Casimir bounds for a Heisenberg magnet in a field on a graph of six sites and eleven bonds

Site i has spin sᵢ and spin vector Sᵢ (ħ = 1). Enclose the lowest eigenvalue E₀ of
  (a) H = 2S₁·S₂ + S₁·S₃ + 2S₁·S₄ + S₁·S₅ + 2S₂·S₄ + S₂·S₆ + S₃·S₄ + 2S₃·S₅ + 2S₃·S₆ + S₄·S₅ + 2S₅·S₆ − 6Σᵢ Sᵢᶻ, with all spins 1
  (b) H = S₁·S₂ + S₁·S₃ + S₁·S₄ + S₁·S₅ + S₂·S₄ + S₂·S₆ + S₃·S₄ + S₃·S₅ + S₃·S₆ + S₄·S₅ + S₅·S₆ − 5Σᵢ Sᵢᶻ, with all spins 1

(a) Giving each term its own lowest eigenvalue, E₀ ≥ −70. Larger blocks can do better, and the addition of angular momenta solves some of them.

Two groups of sites whose spins add up to p and q have, at total spin S, a scalar product of at least [S(S+1) − p(p+1) − q(q+1)]/2. When a block's field μ equals one of its allowed values of S, S(S+1)/2 − μS is least there. Allowing single bonds to take shares of the field, write H as the sum of the left sides in
  2[S₁·S₂ − (S₁ + S₂)ᶻ] ≥ 2[(2 − 2·2)/2 − 1] = −4
  S₁·S₃ − (S₁ + S₃)ᶻ ≥ (2 − 2·2)/2 − 1 = −2
  2[S₁·S₄ − (S₁ + S₄)ᶻ] ≥ −4
  S₁·S₅ − (S₁ + S₅)ᶻ ≥ −2
  2[S₂·S₄ − (S₂ + S₄)ᶻ] ≥ −4
  S₂·S₆ − 2(S₂ + S₆)ᶻ ≥ (6 − 2·2)/2 − 4 = −3
  S₃·S₄ − (S₃ + S₄)ᶻ ≥ −2
  2[S₃·S₅ − (S₃ + S₅)ᶻ] ≥ −4
  2[S₃·S₆ − (S₃ + S₆)ᶻ] ≥ −4
  S₄·S₅ − (S₄ + S₅)ᶻ ≥ −2
  2[S₅·S₆ − (S₅ + S₆)ᶻ] ≥ −4
The shared terms add up: −2 − 1 − 2 − 1 = −6 for S₁ᶻ; −2 − 2 − 1·2 = −6 for S₂ᶻ; −1 − 1 − 2 − 2 = −6 for S₃ᶻ; −2 − 2 − 1 − 1 = −6 for S₄ᶻ; −1 − 2 − 1 − 2 = −6 for S₅ᶻ; −1·2 − 2 − 2 = −6 for S₆ᶻ. So E₀ ≥ −35. Allowing stars (a site with some of its neighbours) gains nothing.

Over all pairs of a group with total spin S, Σ Sᵢ·Sⱼ = [S(S+1) − Σ sᵢ(sᵢ+1)]/2. Allowing fully connected groups, write H as the sum of the left sides in
  S₃·S₆ − 2(S₃ + S₆)ᶻ ≥ −3
  S₂·(S₁ + S₄) − 2(S₁ + S₂ + S₄)ᶻ ≥ (6 − 2 − 6)/2 − 4 = −5
  S₆·(S₂ + S₅) − 2(S₂ + S₅ + S₆)ᶻ ≥ −5
  S₁·S₂ + S₁·S₄ + S₂·S₄ − 2(S₁ + S₂ + S₄)ᶻ ≥ (6 − 3·2)/2 − 4 = −4
  S₁·S₃ + S₁·S₄ + S₁·S₅ + S₃·S₄ + S₃·S₅ + S₄·S₅ − 2(S₁ + S₃ + S₄ + S₅)ᶻ ≥ (6 − 4·2)/2 − 4 = −5
  S₃·S₅ + S₃·S₆ + S₅·S₆ − 2(S₃ + S₅ + S₆)ᶻ ≥ −4
Here 1 + 1 = 2 for S₃·S₆, S₁·S₂, S₂·S₄, S₅·S₆, S₁·S₄, S₃·S₅; −1·2 − 1·2 − 1·2 = −6 for S₃ᶻ, S₆ᶻ, S₂ᶻ, S₁ᶻ, S₄ᶻ, S₅ᶻ. So E₀ ≥ −26.

Allowing bipartite blocks (two groups with every bond between them), write H as the sum of the left sides in
  (1/2)[S₂·S₆ − 2(S₂ + S₆)ᶻ] ≥ (1/2)[(6 − 2·2)/2 − 4] = −3/2
  (3/2)[S₁·S₂ + S₁·S₄ + S₂·S₄ − 2(S₁ + S₂ + S₄)ᶻ] ≥ (3/2)[(6 − 3·2)/2 − 4] = −6
  (1/2)[S₁·S₃ + S₁·S₄ + S₁·S₅ + S₃·S₄ + S₃·S₅ + S₄·S₅ − 2(S₁ + S₃ + S₄ + S₅)ᶻ] ≥ (1/2)[(6 − 4·2)/2 − 4] = −5/2
  (3/2)[S₃·S₅ + S₃·S₆ + S₅·S₆ − 2(S₃ + S₅ + S₆)ᶻ] ≥ −6
  (1/2)[(S₁ + S₄ + S₆)·(S₂ + S₃ + S₅) − 4(S₁ + S₂ + S₃ + S₄ + S₅ + S₆)ᶻ] ≥ (1/2)[(20 − 2·12)/2 − 16] = −9
Here 1/2 + 1/2 = 1 for S₂·S₆, S₁·S₃, S₁·S₅, S₃·S₄, S₄·S₅; −(1/2)·2 − (3/2)·2 − (1/2)·4 = −6 for S₂ᶻ, S₆ᶻ, S₃ᶻ, S₅ᶻ; 3/2 + 1/2 = 2 for S₁·S₂, S₁·S₄, S₂·S₄, S₃·S₆, S₅·S₆; −(3/2)·2 − (1/2)·2 − (1/2)·4 = −6 for S₁ᶻ, S₄ᶻ; 1/2 + 3/2 = 2 for S₃·S₅. So E₀ ≥ −25.

For an upper bound, take the state with
  S₂ + S₃ (spin 2) and S₁ + S₄ + S₆ (spin 3) coupled to spin 3 up, with scalar product −3 and ⟨S₁ᶻ⟩ = ⟨S₄ᶻ⟩ = ⟨S₆ᶻ⟩ = 3/4, ⟨S₂ᶻ⟩ = ⟨S₃ᶻ⟩ = 3/8
  S₅ᶻ = 1
In a group of sites at its largest spin p, Sᵢ acts as sᵢ/p times the group's spin, and an inner bond gives sᵢsⱼ. The moments follow from a rule: if spins p and q are coupled to total spin S with Sᶻ = S, the first has the mean z component [S(S+1) + p(p+1) − q(q+1)]/(2S + 2). A bond between separate factors of the state gives ⟨Sᵢᶻ⟩⟨Sⱼᶻ⟩. This gives ⟨H⟩ = 2·(−1/2) − 1/2 + 2 + 3/4 + 2·(−1/2) − 1/2 − 1/2 + 2·(3/8) + 2·(−1/2) + 3/4 + 2·(3/4) − 6·4 = −91/4 = −22.75.

Hence −25 ≤ E₀ ≤ −22.75, a gap of 9.9% of the trial energy's depth below the spectrum's mean (at 0). Numerically (uncertified) E₀ ≈ −23.1962, so the lower bound has 80% of the slack.

(b) Term by term, E₀ ≥ −52.

Allowing single bonds to take shares of the field, write H as the sum of the left sides in
  S₁·S₂ − 2(S₁ + S₂)ᶻ ≥ −3
  S₁·S₃ − (S₁ + S₃)ᶻ ≥ −2
  S₁·S₄ − (S₁ + S₄)ᶻ ≥ −2
  S₁·S₅ − (S₁ + S₅)ᶻ ≥ −2
  S₂·S₄ − (S₂ + S₄)ᶻ ≥ −2
  S₂·S₆ − 2(S₂ + S₆)ᶻ ≥ −3
  S₃·S₄ − (S₃ + S₄)ᶻ ≥ −2
  S₃·S₅ − (S₃ + S₅)ᶻ ≥ −2
  S₃·S₆ − 2(S₃ + S₆)ᶻ ≥ −3
  S₄·S₅ − 2(S₄ + S₅)ᶻ ≥ −3
  S₅·S₆ − (S₅ + S₆)ᶻ ≥ −2
Here −1·2 − 1 − 1 − 1 = −5 for S₁ᶻ; −1·2 − 1 − 1·2 = −5 for S₂ᶻ; −1 − 1 − 1 − 1·2 = −5 for S₃ᶻ, S₄ᶻ; −1 − 1 − 1·2 − 1 = −5 for S₅ᶻ; −1·2 − 1·2 − 1 = −5 for S₆ᶻ. So E₀ ≥ −26. Allowing stars gains nothing.

Allowing fully connected groups, write H as the sum of the left sides in
  S₁·S₂ − 2(S₁ + S₂)ᶻ ≥ −3
  (1/2)[S₂·S₄ − 2(S₂ + S₄)ᶻ] ≥ −3/2
  S₃·S₆ − 2(S₃ + S₆)ᶻ ≥ −3
  (1/2)[S₅·S₆ − 2(S₅ + S₆)ᶻ] ≥ −3/2
  (1/2)[S₂·(S₄ + S₆) − 2(S₂ + S₄ + S₆)ᶻ] ≥ (1/2)[(6 − 2 − 6)/2 − 4] = −5/2
  (1/2)[S₆·(S₂ + S₅) − 2(S₂ + S₅ + S₆)ᶻ] ≥ −5/2
  S₁·S₃ + S₁·S₄ + S₁·S₅ + S₃·S₄ + S₃·S₅ + S₄·S₅ − 3(S₁ + S₃ + S₄ + S₅)ᶻ ≥ (12 − 4·2)/2 − 9 = −7
Here −1·2 − 1·3 = −5 for S₁ᶻ, S₃ᶻ; −1·2 − (1/2)·2 − (1/2)·2 − (1/2)·2 = −5 for S₂ᶻ, S₆ᶻ; 1/2 + 1/2 = 1 for S₂·S₄, S₅·S₆, S₂·S₆; −(1/2)·2 − (1/2)·2 − 1·3 = −5 for S₄ᶻ, S₅ᶻ. So E₀ ≥ −21.

Allowing bipartite blocks, write H as the sum of the left sides in
  (2/5)[S₁·S₂ − 2(S₁ + S₂)ᶻ] ≥ (2/5)[(6 − 2·2)/2 − 4] = −6/5
  (2/5)[S₂·S₄ − 2(S₂ + S₄)ᶻ] ≥ −6/5
  (1/5)[S₂·S₆ − 2(S₂ + S₆)ᶻ] ≥ (1/5)[(6 − 2·2)/2 − 4] = −3/5
  (2/5)[S₃·S₆ − 2(S₃ + S₆)ᶻ] ≥ −6/5
  (2/5)[S₅·S₆ − 2(S₅ + S₆)ᶻ] ≥ −6/5
  (1/5)[S₁·S₂ + S₁·S₄ + S₂·S₄ − 3(S₁ + S₂ + S₄)ᶻ] ≥ (1/5)[(12 − 3·2)/2 − 9] = −6/5
  (4/5)[S₁·S₃ + S₁·S₄ + S₁·S₅ + S₃·S₄ + S₃·S₅ + S₄·S₅ − 3(S₁ + S₃ + S₄ + S₅)ᶻ] ≥ (4/5)[(12 − 4·2)/2 − 9] = −28/5
  (1/5)[S₃·S₅ + S₃·S₆ + S₅·S₆ − 3(S₃ + S₅ + S₆)ᶻ] ≥ −6/5
  (1/5)[(S₁ + S₆)·(S₂ + S₃) − 3(S₁ + S₂ + S₃ + S₆)ᶻ] ≥ (1/5)[(12 − 2·6)/2 − 9] = −9/5
  (1/5)[(S₁ + S₆)·(S₂ + S₅) − 3(S₁ + S₂ + S₅ + S₆)ᶻ] ≥ −9/5
  (1/5)[(S₂ + S₃)·(S₄ + S₆) − 3(S₂ + S₃ + S₄ + S₆)ᶻ] ≥ −9/5
  (1/5)[(S₂ + S₅)·(S₄ + S₆) − 3(S₂ + S₄ + S₅ + S₆)ᶻ] ≥ −9/5
Here 2/5 + 1/5 + 1/5 + 1/5 = 1 for S₁·S₂, S₂·S₄, S₃·S₆, S₅·S₆; −(2/5)·2 − (1/5)·3 − (4/5)·3 − (1/5)·3 − (1/5)·3 = −5 for S₁ᶻ, S₄ᶻ; −(2/5)·2 − (2/5)·2 − (1/5)·2 − (1/5)·3 − (1/5)·3 − (1/5)·3 − (1/5)·3 − (1/5)·3 = −5 for S₂ᶻ; 1/5 + 1/5 + 1/5 + 1/5 + 1/5 = 1 for S₂·S₆; −(1/5)·2 − (2/5)·2 − (2/5)·2 − (1/5)·3 − (1/5)·3 − (1/5)·3 − (1/5)·3 − (1/5)·3 = −5 for S₆ᶻ; −(2/5)·2 − (4/5)·3 − (1/5)·3 − (1/5)·3 − (1/5)·3 = −5 for S₃ᶻ, S₅ᶻ; 1/5 + 4/5 = 1 for S₁·S₄; 4/5 + 1/5 = 1 for S₁·S₃, S₁·S₅, S₃·S₄, S₃·S₅, S₄·S₅. So E₀ ≥ −103/5 = −20.6.

For an upper bound, take the state with
  S₄ + S₆ (spin 2) and S₂ + S₃ (spin 2) coupled to spin 3 up, with scalar product 0 and ⟨S₂ᶻ⟩ = ⟨S₃ᶻ⟩ = ⟨S₄ᶻ⟩ = ⟨S₆ᶻ⟩ = 3/4
  S₁ᶻ = S₅ᶻ = 1
This gives ⟨H⟩ = 3/4 + 3/4 + 3/4 + 1 + 3/4 + 3/4 + 3/4 − 5·5 = −39/2 = −19.5.

Hence −20.6 ≤ E₀ ≤ −19.5, a gap of 5.6% of the trial energy's depth below the spectrum's mean (at 0). Numerically E₀ ≈ −20.0000, so the lower bound has 55% of the slack.